Density-matrix conditions for s-indacene in the Pariser–Parr–Pople model

The molecule is C₁₂H₈, with the SMILES C1=CC2=CC3=CC=CC3=CC2=C1. Its 12 carbons, numbered in that order, have one π orbital each, and the 14 bonds are 1–2–…–12, 1–12, 3–11 and 5–9. The Hamiltonian is H = −t Σ hᵢⱼ + U Σ nᵢ↑nᵢ↓ + Σ Vᵢⱼ(nᵢ − 1)(nⱼ − 1), where hᵢⱼ = Σσ (c†ᵢσ cⱼσ + h.c.) hops along a bond. Here t = 2.4 eV and U = 11.13 eV. The geometry is idealized as flat, with bonds of 1.4 Å and regular rings. The last sum has each pair of atoms once. At r Å apart, Vᵢⱼ is the Mataga–Nishimoto form U/(1 + Ur/14.4) rounded to 0.01 eV, which at the shortest distances gives 5.35 eV at 1.40 Å, 4.05 eV at 2.265 Å and 3.87 eV at 2.425 Å.

We bound E₀, the lowest energy of this finite lattice model with 12 π electrons and any spin, by minimizing ⟨H⟩ under conditions that every two-electron density matrix obeys. The dual solutions are verified in interval arithmetic.

Bounds are rounded outwards (lower ones down, upper ones up). Gaps, gains and their percentages come from the printed numbers.

The Hückel levels are −5.852, −4.800, −3.127, −2.733, −1.483 (twice), 0, 1.969, 3.883 (twice), 4.216 and 5.527 eV, so 12 free electrons close a shell below a gap of 1.483 eV. The best determinant found, which breaks spin symmetry with |n↑ − n↓| up to 0.56, gives E₀ ≤ −20.844 eV and a Lanczos vector of spin 0 over 853,776 determinants gives E₀ ≤ −23.476 eV, a correlation energy of 2.632 eV.

Averaged over spin rotations and the four permutations of the atoms that preserve H, the one- and two-electron density matrices have 1431 distinct entries, which fix ⟨H⟩ and are tied by ⟨Σnᵢ⟩ = 12 and ⟨c†c(Σnᵢ − 12)⟩ = 0. Condition D asks for ⟨A†A⟩ ≥ 0 for every combination A of products cc, which gives blocks of 78 singlet and 66 triplet pairs. Alone, it lets all 66 electron pairs take the ground state of two electrons with the one-body terms divided by 11, after the products of charges are expanded. That energy is at least −5.4982 eV for a singlet and −5.4977 eV for a triplet, so E₀ ≥ 237.57 + 66×(−5.4982) = −125.3112 eV. This puts 6.05 electrons in one orbital.

Q does the same for c†c†, and G for c†c less a constant, with 144 charge and 144 spin operators. T1 and T2 ask for ⟨A†A + AA†⟩ ≥ 0 with A made of ccc or of c†cc, in which three-electron terms cancel. Here their terms lie on at most two atoms or on one of the 20 connected triples. Symmetry splits the blocks further.

conditions | largest block | seconds | E₀ ≥ | gap/correlation energy
DQ | 25 | 3.4 | −64.431 | 1556%
DG | 38 | 13 | −24.910 | 54%
DQG | 38 | 15 | −24.665 | 45%
DQG + T1 | 44 | 19 | −24.513 | 39%
DQG + T2 terms within a bond | 38 | 14 | −24.665 | 45%
DQG + T2 terms on any two atoms | 106 | 22 | −24.520 | 40%
DQG + T1 + T2 | 136 | 36 | −24.254 | 30%

The optima found violate the missing conditions by these lowest eigenvalues, for A with a unit vector of coefficients over distinct products of spin orbitals.

optimum | Q (singlet, triplet) | G (charge, spin) | T1 (spin ½, 3/2) | T2 (spin ½, 3/2)
D | −4.8, −4.8 | −29, −30 | −3.8, −1.9 | −13, −11
DQ | imposed | −5.0, −3.2 | −0.50, −0.50 | −5.0, −1.4
DG | −0.10, −0.017 | imposed | −0.029, ≥ 0 | −0.030, −0.016
DQG | imposed | imposed | −0.013, ≥ 0 | −0.015, −0.015
DQG + T1 | imposed | imposed | imposed | −0.011, −0.013

A most violated T2 operator at the DQG optimum has 0%, 67% and 33% of its weight on one, two and three atoms. Of the 0.411 eV that T1 and T2 gain together, T1 alone brings 37% and T2 within bonds 0%. Taking one block out of DQG lowers its unrounded bound (in eV) by 30.936 for G's charge block, 0.870 for G's spin block, 0.241 for D's singlets, 0.227 for Q's singlets, 0.018 for D's triplets and 0.003 for Q's triplets. Some of the uncertified optimal moments compare with the symmetry-averaged trial state's as follows.

moment | DQ | DQG | all five | trial state
⟨n₁⟩ | 1.000 | 1.031 | 1.024 | 1.045
⟨n₂⟩ | 1.000 | 0.984 | 0.989 | 0.971
⟨n₃⟩ | 1.000 | 1.031 | 1.025 | 1.042
⟨n₄⟩ | 1.000 | 0.939 | 0.946 | 0.931
⟨n₁↑n₁↓⟩ | 0.000 | 0.156 | 0.159 | 0.184
⟨n₂↑n₂↓⟩ | 0.000 | 0.118 | 0.128 | 0.128
⟨n₃↑n₃↓⟩ | 0.000 | 0.169 | 0.179 | 0.205
⟨n₄↑n₄↓⟩ | 0.000 | 0.112 | 0.124 | 0.133
⟨h₁₂⟩ | 0.000 | 1.153 | 1.150 | 1.197
⟨h₂₃⟩ | 0.000 | 0.913 | 0.932 | 0.861
⟨h₃₄⟩ | 0.000 | 1.100 | 1.119 | 1.145
⟨h₃,₁₁⟩ | 0.000 | 0.878 | 0.865 | 0.950
⟨S₁·S₂⟩ | 0.000 | −0.291 | −0.278 | −0.273
⟨S₂·S₃⟩ | 0.000 | −0.192 | −0.188 | −0.131
⟨S₃·S₄⟩ | 0.000 | −0.245 | −0.241 | −0.222
⟨S₃·S₁₁⟩ | 0.000 | −0.155 | −0.140 | −0.147
natural occupation 5 | 1.000 | 1.704 | 1.646 | 1.839
natural occupation 6 | 1.000 | 1.626 | 1.634 | 1.601
natural occupation 7 | 1.000 | 0.532 | 0.585 | 0.446
natural occupation 8 | 1.000 | 0.167 | 0.161 | 0.147

As the electron number N varies, the first three rungs give these lower bounds.

N | best determinant | trial spin | E₀ ≤ | DQ | DG | DQG | last gap/correlation energy
10 | −21.896 | 1 | −23.892 | −49.214 | −25.500 | −25.262 | 69%
11 | −23.132 | 1/2 | −25.700 | −58.781 | −27.482 | −27.230 | 60%
12 | −20.844 | 0 | −23.476 | −64.431 | −24.910 | −24.665 | 45%
13 | −13.604 | 1/2 | −15.995 | −47.693 | −17.681 | −17.254 | 53%
14 | −1.872 | 0 | −4.263 | −27.529 | −5.809 | −4.997 | 31%